The saturation field of the spin-(2, ½) Heisenberg comb with biquadratic exchange

Each cell n ∈ ℤ has spins aₙ and bₙ of lengths 2 and ½ (ħ = 1), and

H = H₀ − h Sᶻ_total, with H₀ = Σₙ [aₙ·aₙ₊₁ + 1.5 aₙ·bₙ − 0.5 (aₙ·aₙ₊₁)²].

Bracket h_sat, the least h at which the polarized state is a ground state.

Bounds, and their ratios to the one-magnon threshold h₁, are rounded outwards (lower ones down, upper ones up). Those ratios and the excesses come from the printed numbers.

The polarized state has ⟨H₀⟩ = 4 + 1.5 × 1 − 0.5 × 16 = −2.5 per cell. A magnon (one spin lowered by a step) of momentum k costs an eigenvalue of h + T, where the Hermitian matrix T has

T_aa = 3.25 − 4 cos k, T_bb = −3, T_ab = 1.5.

With u = cos k, det(h + T) = h² − 4uh + 0.25h + 12u − 12. This is h(h − 3.75) at k = 0 and h² + 4.25h − 24 at k = π. Over all k, the largest root in h occurs at k = 0. Below it a magnon lowers the energy, so h_sat ≥ h₁ = 3.75, where det(h + T) = −3(u − 1).

N magnons that change H₀ by E prove h_sat ≥ −E/N. A site named twice is lowered twice. Each row below limits the span from the first magnon to the last, in sites ordered a₁, b₁, a₂, …, which cramps the larger N.

N | greatest span | states | momentum | mean span | h_sat ≥ | above h₁?
2 | 48 | 97 | 0 | 20.6 | 3.7452 | no
3 | 24 | 601 | π | 1.0 | 6.5394 | yes
4 | 12 | 669 | 0 | 1.0 | 8.2633 | yes
5 | 8 | 512 | π | 3.5 | 7.2556 | yes
6 | 6 | 320 | 0 | 4.5 | 6.9667 | yes

The four magnons favour a₁a₁a₁a₁ (54%), a₁a₁a₁a₂ (15%) and a₁a₂a₂a₂ (15%), with the rest spread over other configurations.

From above, H is the sum of the translates of

K = a₁·a₂ + (3/2) a₁·b₁ − (1/2) (a₁·a₂)² − h[(1/2) (aᶻ₁ + aᶻ₂) + bᶻ₁],

whose polarized state lies below all its states with 1, 2, 3 and 4 magnons beyond h ≈ 4.000, 4.553, 9.909 and 10.937 respectively (no larger number needs more than the highest of these), so h_sat ≤ 10.937. Longer runs of sites, and added terms that cancel between translates, give these upper bounds:

best cluster tried of each length | equal shares | best terms added | excess over 8.2633 | time
a₁b₁a₂ | 10.937 | 10.847 | 31% | 0.06 s
a₁…b₂ | 10.836 | 10.836 | 31% | 0.07 s
a₁…a₃ | 11.830 | 8.910 | 7.8% | 0.5 s
a₁…b₃ | 11.529 | 8.892 | 7.6% | 2 s

So 8.2633 ≤ h_sat ≤ 8.892, which is 2.2 to 2.4 times h₁. The lower bound comes from the row with N = 4 and greatest span 12, and the upper from the row a₁…b₃, by separate certificates that are not printed.

With coupling g on (aₙ·aₙ₊₁)², and 2, 3 and 4 magnons kept within spans of only 32, 16 and 10 sites, which can understate or hide their binding:

g | h₁ | reached at | from 2 to 4 magnons | best upper bound on a₁…b₃
−0.25 | 3.75 | every k | 7.0983 (N = 4) | 7.7462
−0.75 | 3.75 | k = 0 | 9.5463 (N = 4) | 10.2207
−1 | 3.75 | k = 0 | 10.8566 (N = 4) | 11.6135
−1.5 | 3.75 | k = 0 | 13.5042 (N = 4) | 14.4756
−2 | 3.75 | k = 0 | 16.1656 (N = 4) | 17.3963